Raising a lower bound one operator at a time: 5 electrons in 4 orbitals of the aminomethyl radical, with one electron removed

The aminomethyl radical (CH₄N, SMILES [CH2]N). Bond lengths in Å: C–N 1.39. We keep 5 electrons in 4 localized ROHF/cc-pVDZ orbitals of the doublet, and freeze the other 12. Filled in the mean field: 1 = σ(C–N), 2 = π(C–N). Half filled: 3 = π*(C–N). Empty: 4 = σ*(C–N).

Let a_p and b_p remove an up and a down electron from orbital p, and E_pq = a_p†a_q + b_p†b_q. Then H = Σ h_pq E_pq + ½ Σ (pq|rs) (E_pq E_rs − δ_qr E_ps) is defined by these rounded integrals, with h_pq = h_qp and (pq|rs) = (qp|rs) = (rs|pq). Any others are set to zero. That can drop small repulsion integrals, apart from their mean field, which we add to h. With that and the rounding, this H is only a model of the active space. Energies are in millihartree.
h11 = −3158, h22 = −2464, h33 = −1856, h44 = −1969, h12 = −12, h13 = 24, h14 = 203, h23 = 83, h24 = −42, h34 = −41
(11|11) = 779, (11|22) = 558, (11|33) = 447, (11|44) = 684, (22|22) = 599, (22|33) = 375, (22|44) = 516, (33|33) = 509, (33|44) = 477, (44|44) = 670
(12|12) = 66, (13|13) = 17, (14|14) = 157, (23|23) = 73, (24|24) = 34, (34|34) = 31
(11|12) = 14, (11|13) = −16, (11|14) = −67, (11|23) = −26, (11|24) = 25, (11|34) = 7, (22|12) = −29, (22|13) = 12, (22|14) = −99, (22|23) = −92, (22|24) = −8, (22|34) = 22, (33|12) = 27, (33|14) = 60, (33|23) = 62, (33|24) = 28, (44|12) = 27, (44|13) = −13, (44|14) = −23, (44|23) = −5, (44|24) = 19, (44|34) = 6
(12|14) = 28, (12|23) = 32, (12|24) = −10, (12|34) = 23, (13|14) = −4, (13|24) = 10, (13|34) = 15, (14|23) = 72, (14|24) = 28, (14|34) = −15, (23|24) = 22, (23|34) = −2, (24|34) = −2

Here we take one electron away, and keep the same orbitals and geometry.

E₀ is the lowest energy of this finite-basis H for 4 electrons with total spin 0. ⟨H⟩ is linear in the moments γ_pq = ⟨E_pq⟩ and Γ(pq|rs) = ⟨E_pq E_rs⟩ − δ_qr γ_ps, the spin-free one- and two-electron reduced density matrices (RDMs). As H is real, we can take the state to be real, with γ_pq = γ_qp and Γ(pq|rs) = Γ(rs|pq) = Γ(qp|sr). Minimizing ⟨H⟩ over all values of the moments that meet a chosen set of necessary conditions is a semidefinite program, and gives a lower bound (the variational 2-RDM method, or bootstrap).

Our operators are the excitations E_pq, the triplet excitations M_pq = √6 b_p†a_q, the singlet pairs S_pq = b_q a_p + b_p a_q, the triplet pairs T_pq = √6 a_q a_p, the hole pairs S† and T†, and c_p = √2 a_p and c†. The square roots only clear fractions. Averaging a state over all directions of its spin leaves γ and Γ unchanged, so we always do so, for trial states too. Then γ and Γ determine the averages of our operators' products. Normal ordering gives
⟨E_pq†E_rs⟩ = δ_pr γ_qs + Γ(qp|rs)
⟨M_pq†M_rs⟩ = 3δ_pr γ_qs − Γ(qp|rs) − 2Γ(qs|rp)
⟨S_pq†S_rs⟩ = Γ(pr|qs) + Γ(ps|qr)
For holes, add 2δ_pq w_rs + 2δ_rs w_pq − δ_ps w_rq − δ_rq w_ps to each Γ(pq|rs), where w = δ − γ.

The N-representability conditions that we impose are:
- Sum rules, two for the number of electrons and one for the total spin: Σ γ_pp = 4, Σ_r Γ(pq|rr) = 3γ_pq and Σ_r Γ(pr|rq) = 0.
- Box bounds: 0 ≤ γ_pp ≤ 2, 0 ≤ Γ(pp|qq) ≤ 4, and any other γ is within ±1 and Γ within ±2.
- ⟨A†A⟩ ≥ 0 for each single operator A above.
- The square O†O has ⟨O†O⟩ ≥ 0 for every real combination O of the operators in a chosen basis, so that their moment matrix ⟨A†B⟩ is positive semidefinite. It has a block for each type of operator, and the constant 1 counts as type E. Complete blocks give the P (S, T), Q (S†, T†) and G (E, M) conditions.

This H is small enough to diagonalize, so we do that first. To make a trial state, we take the main kets of the exact lowest state, and optimize and round their amplitudes. This trial state, which we don't normalize, gives an upper bound. In its kets, pq creates the singlet pair a_p†b_q† + a_q†b_p†, and pp creates a_p†b_p†.
ψ = 200|11 22⟩ + 47|11 23⟩ − 26|11 33⟩ − 13|22 44⟩ − 8|14 23⟩ + 5|11 24⟩ − 5|11 34⟩ − 4|11 44⟩ + 3|12 34⟩ + 3|12 44⟩ + 3|14 22⟩ + 3|33 44⟩ − 2|13 22⟩ − 2|23 44⟩ + |22 34⟩
Its energy is U ≈ −7832.791, and its correlation energy, counted from the determinant of its most occupied natural orbitals, is 51. The orbitals hold 1.98, 1.86, 0.14 and 0.02 electrons. By the gap we mean U minus the lower bound, and by a gain or loss a rise or fall of the lower bound. We also solve with complete blocks beforehand, and use that bound and E₀ to judge our progress and decide when to stop.

We start with the operators that come nearest to annihilating ψ, those whose ⟨A†A⟩ in ψ is under 0.2 times its average over all states with this number and spin:
Block E: E12, E13, E14, E21, E24, E33, E34, E43, E44
Block M: M11, M12, M13, M14, M23, M24, M34, M44
Block S: S14, S24, S33, S34, S44
Block S†: S11†, S12†, S13†, S14†, S22†
Block T: all but T12 and T13
Block T†: all but T24† and T34†
Block c: c3, c4
Block c†: c1†, c2†
The bound is then −9667.

At each step we look for single operators or small groups that would rule out the current minimizer, and shortlist them, mainly by cheap estimates that use ψ. We try each candidate by solving again, and keep the one that raises the bound most per operator. Those that we show or work through are picked afterwards: the winner, and a sample that favours large gains and violations. Choices are made before rounding, and ties or very near ties are broken arbitrarily. Gains, losses and computed bounds follow from the rounded gaps, so a very small gain or loss shows as zero. Moments, matrix entries, weights and other diagnostics are each rounded from unrounded values, so they can disagree in the last digits, or show as zero when small. Numbers are computed in floating point unless they are called proved. Proved bounds are rounded outwards, and the windows between them come from the printed numbers, as do percentages. By the minimizer we mean the optimal moments, taken near their analytic centre if they aren't unique.

The dual solution is a certificate: it writes ⟨H⟩ as the bound plus nonnegative terms, such as weighted squares. A term's slack is its value in ψ, so the slacks add up to the gap and show where the bound, or ψ, falls short. In a tight certificate, an operator's square can therefore have a large weight only if the operator nearly annihilates ψ. A certificate's split into squares isn't unique, so squares that we quote in different places can come from different splits.

Step 1. The gap is 1834. We try 38 candidates, and show 10.
(a) The minimizer has Γ(24|24) = −2 (−0.03 in ψ; coefficient 34 in ⟨H⟩, counting every term with this moment) and Γ(14|23) = −2 (−0.17 in ψ; coefficient 144 in ⟨H⟩). For A = M42, B = M13 and C = M24,
⟨A†A⟩ = 3γ22 − 2Γ(22|44) − Γ(24|42) = 3.66
⟨A†B⟩ = −Γ(13|24) − 2Γ(14|23) = 6, ⟨B†B⟩ = 3γ33 − 2Γ(11|33) − Γ(13|31) = 0.11
⟨A†C⟩ = −3Γ(24|24) = 6, ⟨B†C⟩ = −2Γ(12|43) − Γ(13|42) = 0.07, ⟨C†C⟩ = 3γ44 − 2Γ(22|44) − Γ(24|42) = 0.13
So O = A − 0.9B − 0.9C has ⟨O†O⟩ = −18, against 4.9 in ψ.
Adding M42 would constrain Γ(14|23), Γ(14|24), Γ(14|22), Γ(23|24) and 3 more, whose box-bound terms have slack 264 + 111 + 103 + 86 + 162 = 726. It gains 541.
(b) The minimizer has Γ(13|14) = 2 (0.01 in ψ; coefficient −8 in ⟨H⟩) and Γ(14|23) = −2 (−0.17 in ψ; coefficient 144 in ⟨H⟩). For A = M31, B = M24 and C = M14,
⟨A†A⟩ = 3γ11 − 2Γ(11|33) − Γ(13|31) = 3.59
⟨A†B⟩ = −Γ(13|24) − 2Γ(14|23) = 6, ⟨B†B⟩ = 3γ44 − 2Γ(22|44) − Γ(24|42) = 0.13
⟨A†C⟩ = −3Γ(13|14) = −6, ⟨B†C⟩ = −2Γ(12|44) − Γ(14|42) = 0.21, ⟨C†C⟩ = 3γ44 − 2Γ(11|44) − Γ(14|41) = 0.57
So O = A − 0.9B + 0.8C has ⟨O†O⟩ = −17, against 5.0 in ψ.
Adding M31 would constrain Γ(14|23), Γ(13|24), Γ(13|13) and Γ(13|14), whose box-bound terms have slack 264 + 41 + 34 + 16 = 355. It gains 285.
(c) The minimizer has Γ(14|24) = −2 (−0.03 in ψ; coefficient 56 in ⟨H⟩), Γ(11|22) = 2.54, Γ(12|21) = −0.99 and Γ(44|44) = 0.07. For O = S44 + 0.8 S12,
⟨O†O⟩ = 2Γ(44|44) + 0.64[Γ(11|22) + Γ(12|21)] + 3.2Γ(14|24) = 0.14 + 0.99 − 6.40 = −5.27, against 1.1 in ψ.
Adding S12 would constrain Γ(14|23), Γ(14|24), Γ(14|22) and Γ(13|24), whose box-bound terms have slack 264 + 111 + 103 + 41 = 519. It gains 299.
Gains from other candidates: E23, E32 and E41 → 1420; E32 → 557; M21 → 19; M22 → 436; M41 → 447; S44† → 510; T12 → 92.
We keep E32, which moves an electron from π(C–N) to π*(C–N). The new certificate has E32 in the square of E14 + 0.65 E33 + 0.45 E32 − 0.39 E34 + …, with weight 158, and its cross terms with E32 supply all of the coefficient 144 of Γ(14|23) in ⟨H⟩.

Step 2. The gap is 1277. We try 38 candidates, and show 13.
Slack in each block or other part of the certificate, leaving out any that rounds to zero: box bounds 1152, single operators 10, E 103, M 7, S 1, S† 4.
Terms with most slack, taking at most one from each block: 215(2 − Γ(22|23)) has 342; 157(2 + Γ(14|14)) has 294.
(a) The minimizer has Γ(14|32) = −2 (0.05 in ψ; coefficient 144 in ⟨H⟩), γ22 = 1.33, γ33 = 0.68, Γ(11|22) = 2.38, Γ(12|21) = −0.92, Γ(12|34) = 0.47, Γ(33|44) = 0.17 and Γ(34|43) = 0.11. For O = M12 − 0.8 M43,
⟨O†O⟩ = [3γ22 − 2Γ(11|22) − Γ(12|21)] + 0.64[3γ33 − 2Γ(33|44) − Γ(34|43)] + 1.6[Γ(12|34) + 2Γ(14|32)] = 0.15 + 1.02 − 5.65 = −4.48, against 0.38 in ψ.
Adding M43 would constrain Γ(14|32), whose box-bound term has slack 14. It gains 43.
(b) The minimizer has Γ(13|14) = 2 (0.01 in ψ; coefficient −8 in ⟨H⟩), Γ(14|24) = −2 (−0.03 in ψ; coefficient 56 in ⟨H⟩), γ11 = 1.75, γ44 = 0.24, Γ(13|31) = −0.58, Γ(13|42) = −0.01, Γ(14|41) = −0.05 and Γ(24|42) = −0.15. For O = E41 − 0.9 E13 + 0.9 E24,
⟨O†O⟩ = [γ11 + Γ(14|41)] + 0.81[γ33 + Γ(13|31)] + 0.81[γ44 + Γ(24|42)] − 1.8Γ(13|14) + 1.8Γ(14|24) − 1.62Γ(13|42) = 1.70 + 0.08 + 0.07 − 3.60 − 3.60 + 0.02 = −5.33, against 1.9 in ψ.
Adding E41 would constrain Γ(14|14), Γ(14|24), Γ(13|14) and Γ(14|32), whose box-bound terms have slack 294 + 111 + 16 + 14 = 435. It gains 520.
(c) The minimizer has Γ(23|32) = −0.08. For O = E14 + 0.9 E23,
⟨O†O⟩ = [γ44 + Γ(14|41)] + 0.81[γ33 + Γ(23|32)] + 1.8Γ(14|32) = 0.19 + 0.49 − 3.60 = −2.92, against 0.30 in ψ.
Adding E23 would constrain Γ(23|23) and Γ(14|32), whose box-bound terms have slack 129 + 14 = 143. It gains 366.
Gains from other candidates: the constant → 156; M21 → 41; M31 → 149; M41 → 425; M42 → 296; S12 → 217; S22 → 176; S33† → 133; S33†, S34† and S44† → 705; S44† → 505.
We keep E41, which moves an electron from σ(C–N) to σ*(C–N). The new certificate has E41 in the square of E14 − 0.66 E44 + 0.58 E33 + 0.34 E41 + …, with weight 229, and its cross terms with E41 supply all of the coefficient 157 of Γ(14|14) in ⟨H⟩.

In tables, O combines the new operators, and perhaps some already in the basis, so that its square has a negative average at the minimizer.

Step 3. The gap is 757. We try 36 candidates, and show 7.
Terms with most slack: 215(2 − Γ(22|23)) has 342; 73(2 + Γ(23|23)) has 129; the square of E14 + 0.76 E33 − 0.76 E44 + 0.38 E32 + … with weight 174 has 99.
The off-diagonal moments that lower the minimizer's energy most, relative to ψ, are Γ(22|23) = 2 (0.41 in ψ; coefficient −184 in ⟨H⟩), Γ(23|33) = −1.27 (−0.05 in ψ; coefficient 124 in ⟨H⟩), Γ(14|22) = 0.77 (0.01 in ψ; coefficient −198 in ⟨H⟩) and Γ(23|23) = −2 (−0.23 in ψ; coefficient 73 in ⟨H⟩).
The minimizer has Γ(23|23) = −2 (−0.23 in ψ; coefficient 73 in ⟨H⟩), γ22 = 1.87, γ33 = 0.10, Γ(22|33) = 0.02 and Γ(23|32) = −0.02. For O = M23 − 0.7 M32,
⟨O†O⟩ = [3γ33 − 2Γ(22|33) − Γ(23|32)] + 0.49[3γ22 − 2Γ(22|33) − Γ(23|32)] + 4.2Γ(23|23) = 0.28 + 2.74 − 8.40 = −5.38, against 1.7 in ψ.
Adding M32 would constrain Γ(23|23) and Γ(13|24), whose box-bound terms have slack 129 + 41 = 170. It gains 141.
Other candidates:
add | O | ⟨O†O⟩ | in ψ | gain
1 | E14 + 0.3 E32 + 0.3 E41 − 0.6 | −0.41 | 0.47 | 49
E23 | E23 + 0.7 E32 | −1.8 | 0.88 | 343
E31 | E13 + 0.6 E31 | −1.7 | 0.67 | 98
M42 | M24 − 0.6 M42 | −5.2 | 1.9 | 105
S22 | S44 + 0.7 S22 | −3.7 | 1.6 | 178
S33† | S11† + 0.6 S33† | −3.4 | 1.3 | 147
We keep E23, which moves an electron from π*(C–N) to π(C–N).

Step 4. The gap is 414. We try 33 candidates.
Slack by part: box bounds 309, E 92, M 4, S 6, S† 3.
Terms with most slack: 191(1 − γ23) has 124; the square of E33 − 0.86 E44 + 0.83 E14 + 0.72 E23 + … with weight 127 has 80; 34(2 + Γ(24|24)) has 67.
Off the diagonal, the energy is lowered most by Γ(22|23) = 2 (0.41 in ψ; coefficient −184 in ⟨H⟩), Γ(14|22) = 0.90 (0.01 in ψ; coefficient −198 in ⟨H⟩), Γ(23|33) = −0.98 (−0.05 in ψ; coefficient 124 in ⟨H⟩) and Γ(11|23) = 2.00 (0.71 in ψ; coefficient −52 in ⟨H⟩).
As a check, we then solve for each operator not yet in block E, with these gains: the constant → 243; E11 → 242; E22 → 244; E31 → 77; E42 → 115.
And for each not yet in block M: M21 → 4; M22 → 102; M31 → 82; M32 → 53; M33 → 102; M41 → 45; M42 → 124; M43 → 3.
And for each not yet in block S: S11 → 38; S12 → 52; S13 → 3; S22 → 76; S23 → 89.
And for each not yet in block S†: S23† → 103; S24† → 2; S33† → 44; S34† → 50; S44† → 76.
And for each not yet in block T: T12 → 36; T13 → 1.
And for each not yet in block T†: T24† → 1; T34† → 36.
And for each not yet in block c: c1 → 0; c2 → 3.
And for each not yet in block c†: c3† → 1; c4† → 0.
The best of these is also the best of our candidates. We keep E22, which counts the electrons in π(C–N). To see why E23 and E22 go together, note that E23|11 23⟩ = E22|11 22⟩. These kets have amplitudes 47 and 200 in ψ, so they cancel in E23 − 0.23 E22. Its square averages to 0.080 in ψ, against 0.24 for E23 alone. The new certificate has E22 in the square of E23 + 0.6 E33 + 0.59 E14 + 0.27 E32 − 0.27 E22 + …, with weight 139, and its cross terms with E22 supply −97 of the coefficient −184 of Γ(22|23) in ⟨H⟩.

Step 5. The gap is 170.2. We try 27 candidates, and show 10.
Off the diagonal, the energy is lowered most by Γ(24|24) = −2 (−0.03 in ψ; coefficient 34 in ⟨H⟩), Γ(13|24) = −2 (0.04 in ψ; coefficient 20 in ⟨H⟩), Γ(13|13) = −2 (0.00 in ψ; coefficient 17 in ⟨H⟩) and Γ(14|14) = −0.26 (−0.13 in ψ; coefficient 157 in ⟨H⟩).
The minimizer has Γ(22|33) = 0.177 (0.11 in ψ), γ23 = 0.320 (0.354 in ψ; coefficient 166 in ⟨H⟩), Γ(23|32) = 0.18 (0.10 in ψ; coefficient 73 in ⟨H⟩), γ22 = 1.82, γ33 = 0.179, Γ(22|22) = 1.63 and Γ(22|23) = 0.410. For O = M23 + 0.4 M22,
⟨O†O⟩ = [3γ33 − 2Γ(22|33) − Γ(23|32)] + 0.16[3γ22 − 3Γ(22|22)] + 0.8[3γ23 − 3Γ(22|23)] = 0.003 + 0.091 − 0.216 = −0.122, against 0.014 in ψ.
Adding M22 gains 7.1.
Other candidates:
add | O | ⟨O†O⟩ | in ψ | gain
E31, E42 | E13 + 0.5 E31 + 0.5 E42 | −3.1 | 1.0 | 141.1
E42 | E13 + 0.6 E42 | −1.7 | 0.72 | 107.1
M31 | M13 − 0.6 M31 | −5.2 | 2.0 | 69.3
M33 | M23 − 0.4 M33 | −0.12 | 0.017 | 7.1
M42 | M24 − 0.6 M42 | −5.3 | 1.9 | 103.1
S22 | S44 + 0.7 S22 | −4.0 | 1.6 | 72.8
S34† | S12† + 0.7 S34† | −2.1 | 0.74 | 41.4
S44† | S22† + 0.6 S44† | −3.4 | 1.4 | 72.8
T12 | T34 + 0.3 T12 | −0.59 | 0.64 | 27.5
We keep E42, which moves an electron from π(C–N) to σ*(C–N).

Step 6. The gap is 63.1. We try 25 candidates, and show 7.
Slack by part: box bounds 34, E 19, M 4, S 2, S† 4.
(a) The minimizer has Γ(13|13) = −2 (0.00 in ψ; coefficient 17 in ⟨H⟩), γ11 = 1.97, γ33 = 0.18, Γ(11|11) = 1.94 and Γ(33|33) = 0.00. For O = S11† + 0.7 S33†,
⟨O†O⟩ = [4 − 4γ11 + 2Γ(11|11)] + 0.49[4 − 4γ33 + 2Γ(33|33)] + 2.8Γ(13|13) = 0.00 + 1.61 − 5.60 = −3.99, against 1.7 in ψ.
Adding S33† would constrain Γ(13|13), whose box-bound term has slack 34. It gains 40.4.
(b) For O = S33 + 0.6 S11,
⟨O†O⟩ = 2Γ(33|33) + 0.72Γ(11|11) + 2.4Γ(13|13) = 0.00 + 1.40 − 4.80 = −3.40, against 1.5 in ψ.
Adding S11 would constrain Γ(13|13), whose box-bound term has slack 34. It gains 39.0.
Gains from other candidates: E31 → 34.0; M31 → 33.4; M32 → 8.4; M33 → 7.7; S44† → 9.0.
We keep S33†, which puts a singlet pair into π*(C–N). Note that S22†|11 33⟩ = S33†|11 22⟩. These kets have amplitudes −26 and 200 in ψ, so they cancel in S22† + 0.13 S33†. Its square averages to 0.0061 in ψ, against 0.066 for S22† alone. The new certificate has S33† in the square of S22† + 0.59 S11† + 0.16 S33† − 0.15 S12† + …, with weight 46, and its cross terms with S33† supply all of the coefficient 17 of Γ(13|13) in ⟨H⟩.

If a square averages to −v at the minimizer, forcing it up to zero should raise the bound by about kv²/2, where k is its stiffness. A new operator often gains more than that, since it allows other squares too. One extra solve gives the stiffness of every square: 1/k = gᵀ(∇²Φ)⁻¹g, where g is the gradient of that average with respect to the independent moments, and Φ = −μ Σ log det is the interior-point solver's barrier, summed over the blocks and scalar inequalities, at the central path's point with μ = gap/200. These estimates can be a poor guide, so we leave them out at steps where box bounds account for much of the gap, and out of a step's table, or its set of worked examples, if that has an estimate far above the gap.

Step 7. The gap is 22.73. We try 26 candidates, and show 11.
Terms with most slack: the square of E14 + 0.27 E33 + 0.26 E23 + 0.18 E24 + … with weight 463 has 7; the square of S11† + 0.26 S22† + 0.21 S12† − 0.13 S13† + … with weight 98 has 2.2; the square of M14 + 0.44 M23 − 0.44 M12 − 0.38 M44 + … with weight 24 has 1.6.
(a) The minimizer has Γ(23|33) = −0.113 (−0.05 in ψ; coefficient 124 in ⟨H⟩), Γ(22|33) = 0.13, Γ(23|32) = 0.13 and Γ(33|33) = 0.032. For O = S33 + 0.6 S23,
⟨O†O⟩ = 2Γ(33|33) + 0.36[Γ(22|33) + Γ(23|32)] + 2.4Γ(23|33) = 0.064 + 0.094 − 0.271 = −0.113, against 0.006 in ψ.
Adding S23 would give the enlarged matrix the lowest eigenvalue −0.089, whose eigenvector's square has stiffness 620, which suggests a gain of 2.5. It gains 3.18.
(b) The minimizer has Γ(11|11) = 1.939 (1.973 in ψ), Γ(14|14) = −0.29 (−0.13 in ψ; coefficient 157 in ⟨H⟩), γ11 = 1.969, γ44 = 0.03 and Γ(44|44) = 0.00. For O = S11† + 0.1 S44†,
⟨O†O⟩ = [4 − 4γ11 + 2Γ(11|11)] + 0.01[4 − 4γ44 + 2Γ(44|44)] + 0.4Γ(14|14) = 0.002 + 0.039 − 0.116 = −0.075, against 0.0057 in ψ.
Adding S44† would give eigenvalue −0.10 and stiffness 920, so we expect 4.6. It gains 9.03.
(c) The minimizer has Γ(44|44) = 0.001. For O = S44 + 0.1 S11,
⟨O†O⟩ = 2Γ(44|44) + 0.02Γ(11|11) + 0.4Γ(14|14) = 0.002 + 0.039 − 0.116 = −0.075, against 0.0086 in ψ.
Adding S11 would give eigenvalue −0.086 and stiffness 1300, so we expect 4.8. It gains 5.34.
Gains from other candidates: E11 → 1.15; E31 → 1.52; M22 → 6.41; M33 and M41 → 12.88; M41 → 7.45; S23† → 3.72; S34† → 2.57; T13 → 1.06.
We keep S44†, which puts a singlet pair into σ*(C–N). Note that S11†|22 44⟩ = S44†|11 22⟩. These kets have amplitudes −13 and 200 in ψ, so they cancel in S11† + 0.065 S44†. Its square averages to 0.00052 in ψ, against 0.016 for S11† alone. The new certificate has S44† in the square of S11† + 0.27 S22† + 0.17 S12† + 0.1 S44† + …, with weight 142, and its cross terms with S44† supply 58 of the coefficient 157 of Γ(14|14) in ⟨H⟩.

Step 8. The gap is 13.70. We try 23 candidates.
Off the diagonal, the energy is lowered most by Γ(14|14) = −0.17 (−0.13 in ψ; coefficient 157 in ⟨H⟩), γ23 = 0.32 (0.35 in ψ; coefficient 166 in ⟨H⟩), Γ(23|33) = −0.10 (−0.05 in ψ; coefficient 124 in ⟨H⟩) and Γ(13|24) = −0.12 (0.04 in ψ; coefficient 20 in ⟨H⟩).
As a check, we then solve for each operator not yet in block E, with these gains: the constant → 0.89; E11 → 0.89; E31 → 0.48.
And for each not yet in block M: M21 → 0.64; M22 → 5.12; M31 → 1.26; M32 → 2.08; M33 → 5.12; M41 → 1.83; M42 → 1.10; M43 → 0.28.
And for each not yet in block S: S11 → 0.97; S12 → 1.10; S13 → 0.58; S22 → 0.76; S23 → 1.74.
And for each not yet in block S†: S23† → 2.26; S24† → 1.69; S34† → 3.58.
And for each not yet in block T: T12 → 0.21; T13 → 0.69.
And for each not yet in block T†: T24† → 0.69; T34† → 0.21.
The best of these is also the best of our candidates. We keep M22, which flips the spin in π(C–N).

Step 9. The gap is 8.58. We try 24 candidates, and show 8.
Off the diagonal, the energy is lowered most by Γ(14|14) = −0.17 (−0.13 in ψ; coefficient 157 in ⟨H⟩), Γ(14|23) = −0.194 (−0.169 in ψ; coefficient 144 in ⟨H⟩) and Γ(13|24) = −0.08 (0.04 in ψ; coefficient 20 in ⟨H⟩).
add | lowest eigenvector of the enlarged matrix | eigenvalue −v | eigenvector's square in ψ | k | kv²/2 | gain
E11 | 0.6 E44 − 0.4 E33 + 0.4 E11 − 0.4 E22 + … | −0.019 | 0.0029 | 3600 | 0.65 | 1.19
M21 | 0.6 M34 + 0.6 M24 + 0.3 M21 − 0.2 M23 + … | −0.027 | 0.0093 | 1700 | 0.62 | 0.76
M32, M41 | 0.7 M14 + 0.6 M23 − 0.2 M22 − 0.2 M32 + … | −0.10 | 0.028 | 260 | 1.3 | 2.85
M41 | 0.7 M14 + 0.6 M23 + 0.3 M22 − 0.1 M41 + … | −0.048 | 0.016 | 2300 | 2.6 | 2.34
S11 | S44 + 0.2 S33 − 0.1 S34 + 0.09 S11 + … | −0.030 | 0.0073 | 4800 | 2.2 | 1.44
S12 | 0.9 S34 − 0.2 S24 − 0.2 S33 + 0.1 S12 + … | −0.013 | 0.012 | 1300 | 0.11 | 0.15
S23 | 0.7 S33 + 0.6 S44 + 0.4 S23 + 0.2 S14 + … | −0.021 | 0.010 | 1400 | 0.31 | 0.35
S34† | 0.9 S12† + 0.5 S22† + 0.2 S34† + 0.1 S13† + … | −0.048 | 0.013 | 1400 | 1.6 | 1.97
We keep M41, which moves an electron from σ(C–N) to σ*(C–N) and flips its spin. Note that M14|22 44⟩ = −M41|11 22⟩. These kets have amplitudes −13 and 200 in ψ, so they cancel in M14 − 0.065 M41. Its square averages to 0.0030 in ψ, against 0.027 for M14 alone. The new certificate has M41 in the square of M14 + 0.78 M23 + 0.49 M22 − 0.11 M41 + …, with weight 40, and its cross terms with M41 supply 26 of the coefficient 157 of Γ(14|14) in ⟨H⟩.

Step 10. The gap is 6.24. We try 25 candidates, and show 11.
Slack by part: E 2.6, M 1.6, S 0.9, S† 0.5, T 0.3, T† 0.3.
(a) The minimizer has γ33 = 0.1459 (0.136 in ψ), Γ(33|44) = 0.025 (0.011 in ψ), Γ(22|22) = 1.740 (1.754 in ψ), γ22 = 1.8518, γ44 = 0.0253, Γ(22|33) = 0.1063, Γ(22|44) = 0.037, Γ(33|33) = 0.028 and Γ(44|44) = 0.000. For O = E33 + 0.9 E22 − 0.5 E44 − 1.8,
⟨O†O⟩ = [γ33 + Γ(33|33)] + 0.81[γ22 + Γ(22|22)] + 0.25[γ44 + Γ(44|44)] + 3.24 + 1.8Γ(22|33) − Γ(33|44) − 3.6γ33 − 0.9Γ(22|44) − 3.24γ22 + 1.8γ44 = 6.3296 (diagonal) − 6.3465 (cross terms) = −0.0169, against 0.015 in ψ.
Adding the constant would give eigenvalue −0.0063 and stiffness 37000, so we expect 0.73. It gains 1.85.
(b) The minimizer has Γ(24|24) = −0.08 (−0.03 in ψ; coefficient 34 in ⟨H⟩), Γ(34|34) = −0.002 (0.005 in ψ; coefficient 31 in ⟨H⟩) and Γ(23|23) = −0.24. For O = S33 + S44 + 0.2 S22,
⟨O†O⟩ = 2Γ(33|33) + 2Γ(44|44) + 0.08Γ(22|22) + 4Γ(34|34) + 0.8Γ(23|23) + 0.8Γ(24|24) = 0.056 + 0.000 + 0.139 − 0.008 − 0.192 − 0.064 = −0.069, against 0.027 in ψ.
Adding S22 would give eigenvalue −0.035 and stiffness 1500, so we expect 0.92. It gains 0.77.
Gains from other candidates: E11 → 1.85; M21 → 0.66; M31 → 0.59; M32 → 0.51; S11 → 1.20; S11 and S22 → 1.85; S12 → 0.03; S24† → 0.13; S34† → 0.93.
We keep the constant.

Step 11. The gap is 4.39. We try 23 candidates, and show 8.
Slack by part: E 2.58, M 1.21, S 0.06, S† 0.52, T 0.01, T† 0.01.
Off the diagonal, the energy is lowered most by Γ(14|14) = −0.144 (−0.125 in ψ; coefficient 157 in ⟨H⟩), Γ(24|24) = −0.08 (−0.03 in ψ; coefficient 34 in ⟨H⟩), Γ(23|24) = −0.072 (−0.044 in ψ; coefficient 44 in ⟨H⟩) and Γ(22|23) = 0.415 (0.409 in ψ; coefficient −184 in ⟨H⟩).
add | eigenvector | −v | in ψ | k | kv²/2 | gain
E31 | 0.6 E34 + 0.4 E13 + 0.4 E21 + 0.08 E31 + … | −0.0057 | 0.0037 | 13000 | 0.21 | 0.42
M32, M42 | 0.5 M24 + 0.5 M13 + 0.5 M14 + 0.4 M23 + … | −0.051 | 0.013 | 540 | 0.70 | 1.12
S22 | 0.7 S33 + 0.7 S44 + 0.2 S34 + 0.1 S22 + … | −0.036 | 0.011 | 610 | 0.40 | 0.47
S23 | 0.6 S33 + 0.6 S44 + 0.4 S23 + 0.1 S14 + … | −0.026 | 0.010 | 720 | 0.24 | 0.24
S23† | 0.6 S12† + 0.6 S11† + 0.4 S23† − 0.4 S22† + … | −0.0048 | 0.0062 | 870 | 0.01 | 0.12
S24† | 0.6 S22† + 0.5 S12† − 0.4 S11† − 0.3 S24† + … | −0.0082 | 0.0029 | 5700 | 0.19 | 0.20
S34† | 0.7 S22† + 0.7 S12† + 0.1 S13† + 0.1 S34† + … | −0.023 | 0.0048 | 2900 | 0.77 | 0.85
T13 | 0.8 T14 + 0.4 T34 − 0.3 T23 − 0.2 T13 + … | −0.0027 | 0.0029 | 15000 | 0.05 | 0.06
We keep S34†, which puts a singlet pair into π*(C–N) and σ*(C–N). Note that S12†|14 23⟩ = S34†|11 22⟩ and S12†|12 34⟩ = −2 S34†|11 22⟩. In ψ, |14 23⟩, |12 34⟩ and |11 22⟩ have amplitudes −8, 3 and 200, so they cancel in S12† + 0.07 S34†. Its square averages to 0.0016 in ψ, against 0.010 for S12† alone. The new certificate has S34† in the square of S12† + 0.51 S22† + 0.18 S11† + 0.11 S34† + …, with weight 54, and its cross terms with S34† supply 12 of the coefficient 44 of Γ(23|24) in ⟨H⟩.

Steps 12 to 17, showing only what we keep:
step | gap | add | O | ⟨O†O⟩ | in ψ | gain
12 | 3.54 | S23 | S33 + 0.9 S44 + 0.7 S23 | −0.054 | 0.024 | 0.33
13 | 3.21 | E31 | E12 − 0.6 E34 + 0.5 E43 − 0.4 E21 − 0.1 E31 − 0.1 E42 | −0.0043 | 0.0048 | 0.28
14 | 2.934 | T12 | T23 + 0.8 T14 + 0.4 T24 − 0.04 T12 | −0.0053 | 0.0032 | 0.278
15 | 2.656 | S11 | S44 + 0.7 S33 + 0.5 S23 + 0.1 S11 | −0.010 | 0.012 | 0.199
16 | 2.457 | S22 | S44 − 0.5 S23 + 0.16 S22 + 0.07 S11 | −0.011 | 0.0084 | 0.158
17 | 2.299 | M32 | M14 − 0.4 M22 − 0.12 M32 − 0.07 M41 | −0.0068 | 0.0094 | 0.161

With 17 operators added, the bound is −7834.929 and the gap is 2.138. We stop here, because little is left to gain in this way.

To judge what completing one block would gain, we can add up kv²/2 over the negative eigenvectors that it would have at the last minimizer:
block | lowest eigenvalue | Σ kv²/2 | gain
E | 0 | 0 | 0.000
M | −0.0074 | 0.21 | 0.273
S | −0.0055 | 0.17 | 0.223
S† | −0.0030 | 0.075 | 0.193
T | −0.0011 | 0.026 | 0.045
T† | −0.0011 | 0.026 | 0.045
Completing every block, which gives all of P, Q and G, would leave a gap of 1.732. Adding the T1 and T2 conditions as well, ⟨O†O + OO†⟩ ≥ 0 for every cubic O, would leave 0.261.

Call an orbital full if it holds over 1.5 electrons in ψ, empty if under 0.5, and otherwise half-full. This is what the bound loses when a whole class of operators is taken out of the basis, leaving aside the constant and any linear operators:
block | takes electrons from | puts them into | operators | loss
E | full | full | 3 | 7.26
E | empty | full | 4 | 249.7
E | full | empty | 4 | 64.7
E | empty | empty | 4 | 5.40
M | full | full | 3 | 0.371
M | empty | full | 4 | 2.18
M | full | empty | 2 | 1.14
M | empty | empty | 2 | 0.020
S | full, full | – | 2 | 0.481
S | empty, full | – | 3 | 0.022
S | empty, empty | – | 3 | 0.92
S† | – | full, full | 3 | 2.03
S† | – | empty, full | 2 | 0.047
S† | – | empty, empty | 3 | 2.02
T | full, full | – | 1 | 0.260
T | empty, full | – | 3 | 0.260
T | empty, empty | – | 1 | 0.000
T† | – | full, full | 1 | 0.000
T† | – | empty, full | 3 | 0.000

The sum-of-squares certificate for the conditions that we chose, rounded to rational numbers and verified in exact arithmetic, proves E₀ ≥ −7834.929. These are some of its main squares:
weight | operator | slack
514 | E14 + 0.17 E23 + 0.14 E24 + 0.14 E33 + … | 0.58
130 | E34 + 0.48 E21 − 0.28 E12 − 0.45 + … | 0.31
104 | E23 + 0.41 E33 + 0.15 E44 − 0.27 + … | 0.29
74 | E33 + E22 − 0.39 E12 − 1.99 + … | 0.08
64 | M14 + 0.35 M23 − 0.29 M13 + 0.22 M11 + … | 0.11
32 | M23 − 0.39 M13 + 0.39 M22 − 0.11 M11 + … | 0.17
Since E14 puts an electron into the nearly full σ(C–N), it nearly annihilates ψ, and its square averages to only 0.025 there.

With the trial state, we have proved −7834.929 ≤ E₀ ≤ −7832.791, a window of 2.138, or 4.2% of ψ's correlation energy. Our earlier diagonalization gave E₀ ≈ −7833.052, so the lower bound is off by 1.877 and the upper by 0.261.